Handy–Bessis bounds for a linear rotor in the potential −6 cos θ, with M = 0

A linear rigid rotor at an angle θ to a field has H = J² + V, with V = −6 cos θ, in units of its rotational constant. Its angular momentum about the field is M = 0, and J is not truncated. Bound the lowest level of this sector, E₀.

Bounds, including derived ones, are rounded outwards (lower ones down, upper ones up). Widths and widening factors come from the printed numbers.

Let z = cos θ, with a prime for d/dz. The lowest state has no node, so μₜ = ∫zᵗψ dz are the moments of a positive measure. For a test function h, (H − E)h = R with
  R = (z² − 1)h″ + 2zh′ + (−6z − E)h.
At E = E₀, ∫Rψ dz = 0. Taking h = zᵗ gives
  −6μₜ₊₁ + [t(t + 1) − E]μₜ − t(t − 1)μₜ₋₂ = 0
With μ₀ = 1, in terms of E alone,
  μ₁ = −(1/6)E
  μ₂ = (−2E + E²)/36
  μ₃ = (−72 − 12E + 8E² − E³)/216
  μ₄ = (−864 + 144E + 108E² − 20E³ + E⁴)/1296
  μ₅ = (−17280 + 4608E + 1584E² − 508E³ + 40E⁴ − E⁵)/7776

Their Hankel matrix must be positive, also when weighted by 1 − z². For instance,
  μ₂ − μ₁² = −(1/18)E ≥ 0
  μ₂μ₄ − μ₃² = (−864 − 24E² − 4E³ + 10E⁴ − E⁵)/7776 ≥ 0
Where that fails, some h has R > 0, which the integral above forbids at E₀. At E = −3.26,
  h = z³ + 2z² + 2z + 1.5
  h′ = 3z² + 4z + 2
  h″ = 6z + 4
  R = −6z⁴ + 3.26z³ + 6.52z² − 4.48z + 0.89
R is positive for −1 < z < 1, with minimum 0.17 at z ≈ 0.328. As h > 0 too, the local energy E + R/h exceeds E, and E₀ > −3.26 (Barta).
At E = −3.062,
  h = z⁵ + 5z⁴ + 18z³ + 42.5z² + 54.34z + 27.79
  h′ = 5z⁴ + 20z³ + 54z² + 85z + 54.34
  h″ = 20z³ + 60z² + 108z + 85
  R = −6z⁶ + 3.062z⁵ + 7.31z⁴ − 3.884z³ − 0.905z² + 0.32908z + 0.09298
R is positive for −1 < z < 1, with minimum 0.0046 at z ≈ 0.500. Also h > 0, so E₀ > −3.062.
At E = −2.93,
  h = −z³ − 2z² − 2.5z − 1.15
  h′ = −3z² − 4z − 2.5
  h″ = −6z − 4
  R = 6z⁴ − 2.93z³ − 2.86z² + 0.575z + 0.6305
R is positive for −1 < z < 1, with minimum 0.060 at z ≈ 0.669. Here h changes sign at z ≈ −0.732. Kept only where h < 0, so that hR < 0, the test function is a trial state of energy below E, so E₀ < −2.93.
The table has the best bounds found as more moments are used, each with an exactly checked h. Diagonalization guides the search for E. The interval's width is relative to the first excitation energy in this sector, E₁ − E₀ ≈ 5.65.

moments up to | matrix size | E₀ | width | seconds
z² | 2 | [−5.1, 0.1] | 0.92 | 0.03
z⁴ | 3 | [−3.20, −2.97] | 0.041 | 0.02
z⁶ | 4 | [−3.0616, −3.0593] | 4.1×10⁻⁴ | 0.03
z⁸ | 5 | [−3.0602363, −3.0602293] | 1.2×10⁻⁶ | 0.03
z¹⁰ | 6 | [−3.06023238, −3.06023236] | 3.5×10⁻⁹ | 0.03

With moments up to z⁴: leaving out the matrix weighted by 1 − z² widens the interval to [−21.1, −2.97], by a factor of 79.

Perturbation theory about the free rotor multiplies its lowest state by 1 + h₁ + h₂ + …, with
  h₁ = 3z
  h₂ = 3z²
Its energy term vanishes at orders 3 and 5. Its partial sums, of the terms as rounded, compare with the best bounds on E₀ as follows.

order | energy term | sum | (sum − nearer bound)/(E₁ − E₀)
0 and 1 | 0 | 0 | 0.54
2 | −6 | −6.00 | −0.52
4 | 13.2 | 7.20 | 1.8
6 | −2256/35 ≈ −64.46 | −57.26 | −9.6

Let E* be the lowest level for M = 1. With test functions (1 − z²)^(1/2) h,
  R = (z² − 1)h″ + 4zh′ + (−6z + 2 − E)h
  −6μₜ₊₁ + [(t + 1)(t + 2) − E]μₜ − t(t − 1)μₜ₋₂ = 0
  μ₁ = (2 − E)/6
  μ₂ = (12 − 8E + E²)/36
  μ₃ = (72 − 108E + 20E² − E³)/216
At E = 0.34,
  h = z³ + 3z² + 4.7z + 3.8
  h′ = 3z² + 6z + 4.7
  h″ = 6z + 6
  R = −6z⁴ + 1.66z³ + 6.78z² − 2.198z + 0.308
R is positive for −1 < z < 1, with minimum 0.13 at z ≈ 0.160. Also h > 0, so E* > 0.34.
At E = 0.55,
  h = −z³ − 3z² − 5.4z − 3.9
  h′ = −3z² − 6z − 5.4
  h″ = −6z − 6
  R = 6z⁴ − 1.45z³ − 1.95z² − 0.03z + 0.345
R is positive for −1 < z < 1, with minimum 0.036 at z ≈ 0.507. Here h < 0, so the local energy E + R/h is below E, and E* < 0.55.
Moments up to z¹⁰ put E* in [0.48953932, 0.48953933], and E* − E₀ in [3.54977168, 3.54977171].